Weighted cluster bounds for the pair-hopping model on a two-dimensional net with 10-rings and four sites per cell at n = 1

Spin-½ electrons move on an infinite two-dimensional lattice with sites A, B, C and D in each cell. Each cell's bonds, with the far end's cell offset in brackets, are of three types:
  α: A–C, B–D
  β: A–D
  γ: B–C(1,0), B–C(0,1)
Coordination numbers are 2 for A and D, and 3 for B and C.

  H = Σ_bonds [−t T_ij − W P_ij],

with T_ij = Σ_σ (c†_iσ c_jσ + h.c.) and P_ij = c†_i↑ c†_i↓ c_j↓ c_j↑ + h.c. Here t = 1 and W = 2. There is n = 1 electron per site, and e is the ground-state energy per site. How well do clusters of 2 to 8 sites bound e from below?

Bounds are rounded outwards (lower ones down, upper ones up), and levels are rounded down unless marked “about”. Unless stated otherwise, gaps and percentages come from the printed numbers.

Single bonds. First write H as a sum of two-site operators h.
  α, 2 per cell (1 = A, 2 = C): h = −T_12 − 2 P_12. With N = 0 to 4 electrons the lowest levels are 0, −1, −1 − √5 ≥ −3.2361, −1 and 0.
  β, 1 per cell (1 = A, 2 = D): the same h as α.
  γ, 2 per cell (1 = B, 2 = C): the same h as α.
The minima add, so e ≥ [2 × (−3.2361) − 3.2361 + 2 × (−3.2361)]/4 ≥ −4.0452.

Upper bounds come from trial states. Uncorrelated sites, filled at random, have energy 0. A BCS state (on-site pair amplitudes up to 0.34) gives e ≤ −1.9246. Separate strips holding 14/15 of the bonds, in matrix-product states of bond dimension 120, give e ≤ −1.9715. A gap is the distance from a lower bound to −1.9715, relative to the energy 1.9715 gained over the uncorrelated sites.

Anderson's clusters. Averaging a ground state over the lattice's symmetries keeps its energy and gives equivalent terms equal means. The equivalent sites are A ~ D and B ~ C. So if a cluster operator h has the same total coefficient, for each type of term, as one cell of H, then 4e = ⟨h⟩, which is at least the lowest level λ of h over all sectors of particle number and Sᶻ. Particle–hole symmetry makes a chemical potential unnecessary. A cluster's means refer to the lowest state of h, or to a mixture if there are several. Several clusters (I, II, …) may share h, and then their λ add. In equal sharing, each of them counts once for every symmetric copy that it has per cell. The table gives the lower bound on e when each total is shared equally, and when the shares are optimized. Sites are named by position, so B10 is site B of cell (1,0).
row | sites | shape | bonds | largest sector | equal weights | optimized | gap | seconds
(a) | A00 B00 D00; B00 D00 C01 | path; path | 1α 1β; 1α 1γ | 9 | −2.7890 | −2.7890 | 41% | <0.1
(b) | A00 B00 D00 C01 | path | 1α 1β 1γ | 36 | −2.7502 | −2.7502 | 39% | <0.1
(c) | A00 B00 D00 C01 C10 | tree | 1α 1β 2γ | 100 | −2.3433 | −2.3433 | 19% | <0.1
(d) | A00 B00 D00 A01 C01 C10 | tree | 2α 1β 2γ | 400 | −2.6494 | −2.3281 | 18% | 0.3
(e) | A00 B00 C00 D00 C01 C10 | tree | 2α 1β 2γ | 400 | −2.3963 | −2.2923 | 16% | 0.2
(f) | A01 B01 D01 A10 B10 D10 C11 | path | 2α 2β 2γ | 1225 | −2.4504 | −2.4504 | 24% | 0.3
(g) | A01 B01 D01 C02 B10 A11 C11 | tree | 2α 1β 3γ | 1225 | −2.4724 | −2.2887 | 16% | 1
(h) | A01 B01 D01 A10 B10 D10 A11 C11 | tree | 3α 2β 2γ | 4900 | −2.3290 | −2.3252 | 18% | 9
(i) | A01 B01 D01 C02 B10 A11 C11 D11 | tree | 2α 2β 3γ | 4900 | −2.3724 | −2.2622 | 15% | 10
With equal weights (d), (e), (f), (g) and (i) each lose to some smaller cluster. Optimized, (d) with 6 sites beats every equal-weight row.

Number the sites as listed, from 1. Row (d) has bonds α 23 45, β 13, γ 25 26. Its optimized weights round to
  h = −1.86 T_23 − 0.14 T_45 − T_13 − 1.01 T_25 − 0.99 T_26 − 4.07 P_23 + 0.07 P_45 − 2 P_13 − 2.15 P_25 − 1.85 P_26.
With 0, 1, 2, … electrons the lowest levels are about 0.00, −2.48, −7.66, −7.94, −9.269, −9.290, −9.313, −9.290, −9.269, −7.94, −7.66, −2.48, 0.00. The proved minimum gives e ≥ −9.3129/4 ≥ −2.3283. A separate certificate, not shown, has less rounded coefficients, and its own minimum over all particle numbers gives −2.3281.

Row (e) has bonds α 13 24, β 14, γ 25 26. Its optimized weights round to
  h = −0.39 T_13 − 1.61 T_24 − T_14 − 2(T_25 + T_26)/2 − 0.4 P_13 − 3.6 P_24 − 2 P_14 − 4(P_25 + P_26)/2.
The levels are about 0.00, −2.29, −7.03, −7.53, −8.99, −8.94, −9.169, −8.94, −8.99, −7.53, −7.03, −2.29, 0.00. The proved minimum gives e ≥ −9.1691/4 ≥ −2.2923.

Row (g) has bonds α 23 67, β 13, γ 24 27 57. In its certificate, h is the sum over rows of the coefficient times the average of the operators.
operators | equal share | mean at equal shares (uncertified) | optimized coefficient, rounded
T_ij on α bonds, total −2:
  T_23 | 1/2 | 0.68 | −1.44
  T_67 | 1/2 | 1.42 | −0.56
T_ij on γ bonds, total −2:
  T_24 | 1/3 | 1.45 | −0.55
  T_27 | 1/3 | 0.36 | −0.97
  T_57 | 1/3 | 0.78 | −0.48
P_ij on α bonds, total −4:
  P_23 | 1/2 | 0.26 | −3.26
  P_67 | 1/2 | 0.59 | −0.74
P_ij on γ bonds, total −4:
  P_24 | 1/3 | 0.63 | −0.67
  P_27 | 1/3 | 0.15 | −2.56
  P_57 | 1/3 | 0.35 | −0.77
The terms that leave no choice add −T_13 − 2 P_13.
The levels are about 0.00, −2.03, −6.40, −7.02, −8.68, −8.74, −9.155, −9.04, −9.155, −8.74, −8.68, −7.02, −6.40, −2.03, 0.00. The proved minimum gives e ≥ −9.1548/4 = −2.2887. Equal weights let ⟨T_24⟩ exceed ⟨T_27⟩ by 1.09, and the optimum brings both to about 0.84.

Reweighting (g) gains 0.1837, or 37% of its gap at equal weights. By the unrounded bounds of separate runs, reweighting only P_ij gives 82% of that gain and only T_ij gives 59%.

The gap 0.3172 of (g) splits among the terms of H by the difference of their uncertified means:
term | coefficient per site | mean in the bound | in the best trial state | part of the gap
T_ij on α bonds | −0.5 | 0.9707 | 0.8448 | 0.063
T_ij on β bonds | −0.25 | 1.2817 | 1.0387 | 0.061
T_ij on γ bonds | −0.5 | 0.8374 | 0.6008 | 0.118
P_ij on α bonds | −1 | 0.4059 | 0.4214 | −0.016
P_ij on β bonds | −0.5 | 0.5507 | 0.4895 | 0.031
P_ij on γ bonds | −1 | 0.3830 | 0.3230 | 0.060

Result: −2.2622 ≤ e ≤ −1.9715, a gap of 15%. The lower bound comes from row (i), by a separate certificate that is not shown. The best mean-field energy found, −1.9246, is too high by 0.0469 to 0.3376.